An electron outside a charged metal sphere

The sphere has radius a = 15 and charge 1, and the electron has ℓ = 4. At height z, with the centrifugal term included, v = 0.25/z − 0.25/(z + 30) − 17.5/(z + 15)² + 1/(z + 15). In atomic units H = −½ d²/dz² + V on the continuum z > 0, with a hard wall at 0 and V = −v. Enclose E, the second level.

Bounds are rounded outwards (lower ones down, upper ones up). Gaps come from the printed numbers.

Near 0, v ≈ 0.25/z − 7/360, and far out v ≈ 1/(z + 15) − 10/(z + 15)² + 1687.5/(z + 15)⁴.

Some values, each from the unrounded v:
z | z·v | V
0.8 | 0.238 | −0.298
3 | 0.232 | −0.0773
6 | 0.256 | −0.0427
10 | 0.308 | −0.0308
20 | 0.436 | −0.0218
30 | 0.532 | −0.0177
40 | 0.603 | −0.0151
60 | 0.697 | −0.0116
100 | 0.795 | −0.00795

Temple's E ≥ ⟨H⟩ − variance/(ρ − ⟨H⟩) needs a floor ρ under all but two levels. Counting nodes in a staircase below V gives ρ = −0.01138.

Lehmann's and Ritz's bounds from z (1 + (α − 0.25)z)exp(−αz), with a geometric sequence of α chosen afresh in each row. The moments (uncertified) are Ritz's, and the variance is that of the mixture with the highest Temple bound. Gaps are relative to the binding at the best upper bound.
functions | first α | ratio | ⟨z⟩ | ⟨v⟩ | variance | lower | upper | gap/binding | seconds, given the α
2 | 0.089 | 3 | 31.0 | 0.0213 | 3.2e-6 | −0.01650 | −0.01575 | 0.047 | 0.02
3 | 0.15 | 1.2 | 25.4 | 0.0235 | 1.1e-7 | −0.016111 | −0.016091 | 0.0012 | 0.02
4 | 0.1 | 1.3 | 26.0 | 0.0233 | 1.8e-7 | −0.016118 | −0.016098 | 0.0012 | 0.02
6 | 0.1 | 1.3 | 26.0 | 0.0233 | 7.5e-10 | −0.01609980 | −0.01609964 | 9.9e-6 | 0.03
9 | 0.1 | 1.2 | 26.0 | 0.0233 | 3.8e-12 | −0.01609971675 | −0.01609971600 | 4.7e-8 | 0.05

So −0.01609971675 ≤ E ≤ −0.01609971600. Half of the variance comes from z < 19 with two functions, and from z < 5.2 with 9. The state is bound by about 438 meV, 1.4 nm above the wall on average.

Some low levels:
level | lower | upper
1 | −0.031250 | −0.031249
2 | −0.016100 | −0.016099
3 | −0.011103 | −0.011102
4 | −0.008263 | −0.008262